Certified correlations of the spin-½ XXZ chain with a field along z

Each site n ∈ ℤ has a spin Sₙ of length ½ (ħ = 1), and

H = Σₙ [SˣₙSˣₙ₊₁ + SʸₙSʸₙ₊₁ + 3 SᶻₙSᶻₙ₊₁ − Sᶻₙ].

Bound the mean of O = SᶻₙSᶻₙ₊₂, averaged over n, in every ground state, and then other correlations.

Bounds are rounded outwards (lower ones down, upper ones up). Widths come from the printed bounds.

The spectrum of O runs from −0.25 to 0.25. A matrix-product state of bond dimension χ = 32 has energy at most U = −0.831 per site. A ground state of H is a trial state for H + tΣₙO, so if that operator's energy is at least L(t), then t⟨O⟩ ≥ L(t) − U.

For t = 1, that operator is the sum of the translates of

K = 0.35 (Sˣ₁Sˣ₂ + Sʸ₁Sʸ₂) + 0.3 (Sˣ₂Sˣ₃ + Sʸ₂Sʸ₃) + 0.35 (Sˣ₃Sˣ₄ + Sʸ₃Sʸ₄) + 0.62 Sᶻ₁Sᶻ₂ + 1.76 Sᶻ₂Sᶻ₃ + 0.62 Sᶻ₃Sᶻ₄ − 0.14 Sᶻ₁ − 0.36 Sᶻ₂ − 0.36 Sᶻ₃ − 0.14 Sᶻ₄ + 0.5 Sᶻ₁Sᶻ₃ + 0.5 Sᶻ₂Sᶻ₄.

The lowest sectors of K begin at −0.474 for total Sᶻ = −1, −0.7703 for 0 and −0.766 for 1. So ⟨O⟩ ≥ (−0.771 + 0.831)/1 ≥ 0.060.

For t = −2, take

K = 0.5 (Sˣ₁Sˣ₂ + Sʸ₁Sʸ₂) + 0.5 (Sˣ₂Sˣ₃ + Sʸ₂Sʸ₃) + 1.5 Sᶻ₁Sᶻ₂ + 1.5 Sᶻ₂Sᶻ₃ − 0.245 Sᶻ₁ − 0.51 Sᶻ₂ − 0.245 Sᶻ₃ − 2 Sᶻ₁Sᶻ₃.

The sectors of K begin at 0.75 for total Sᶻ = −3/2, −1.3202 for −½, −1.3199 for ½ and −0.25 for 3/2. So ⟨O⟩ ≤ (−1.321 + 0.831)/(−2) ≤ 0.245.

Averaged over translations, any state's density matrix on S₁…S₇ has equal marginals on its first and last six spins. Minimizing the energy over all such matrices, at round values of t picked with hindsight from the optimization below, gives:

t | L(t) | ⟨O⟩
−1 | −1.052 | ≤ 0.221
−0.5 | −0.941 | ≤ 0.220
−0.2 | −0.8775 | ≤ 0.233
0.1 | −0.8194 | ≥ 0.116
0.2 | −0.8015 | ≥ 0.147
0.5 | −0.773 | ≥ 0.116

With t optimized for each side, and shown rounded, the interval closes as follows. Each row rests on separate certificates, which are not printed. Widths are fractions of the operator's spectral range.

cluster | L(0) | best t (lower, upper) | ⟨O⟩ | width | time
S₁S₂S₃ | −0.903 | 0.76, −3.7 | 0.010 to 0.241 | 46% | 0.06 s
S₁…S₄ | −0.891 | 0.82, −3.6 | 0.062 to 0.241 | 36% | 0.08 s
S₁…S₅ | −0.850 | 0.34, −1.1 | 0.108 to 0.228 | 24% | 0.1 s
S₁…S₆ | −0.850 | 0.344, −1.1 | 0.119 to 0.228 | 22% | 0.2 s
S₁…S₇ | −0.8381 | 0.222, −0.59 | 0.149 to 0.219 | 14% | 0.4 s

Without any U, S₁…S₇ allows −0.25 to 0.25; with U = −0.74999 (χ = 1), 0.016 to 0.25; with U = −0.829 (χ = 2), 0.140 to 0.222.

The same method bounds other means. The last two columns, from the density matrix that gives L(0) and from the trial state, are uncertified.

operator | spectral range | proved on S₁…S₇ | width | at L(0) | trial state
SˣₙSˣₙ₊₁ + SʸₙSʸₙ₊₁ | 1 | −0.225 to −0.128 | 9.7% | −0.178 | −0.157
SᶻₙSᶻₙ₊₁ | 0.5 | −0.235 to −0.198 | 7.4% | −0.220 | −0.225
Sᶻₙ | 1 | −0.004 to 0.022 | 2.6% | 0.000 | 0.000
SᶻₙSᶻₙ₊₂ | 0.5 | 0.149 to 0.219 | 14% | 0.191 | 0.200
SˣₙSˣₙ₊₂ + SʸₙSʸₙ₊₂ | 1 | 0.014 to 0.060 | 4.6% | 0.034 | 0.026
SᶻₙSᶻₙ₊₃ | 0.5 | −0.219 to −0.134 | 17% | −0.189 | −0.199
SˣₙSˣₙ₊₃ + SʸₙSʸₙ₊₃ | 1 | −0.073 to 0.010 | 8.3% | −0.031 | −0.012
SᶻₙSᶻₙ₊₄ | 0.5 | 0.116 to 0.218 | 20% | 0.186 | 0.197
SˣₙSˣₙ₊₄ + SʸₙSʸₙ₊₄ | 1 | −0.010 to 0.046 | 5.6% | 0.015 | 0.004

The signs of ⟨Sᶻₙ⟩, ⟨SˣₙSˣₙ₊₃ + SʸₙSʸₙ₊₃⟩ and ⟨SˣₙSˣₙ₊₄ + SʸₙSʸₙ₊₄⟩ stay open.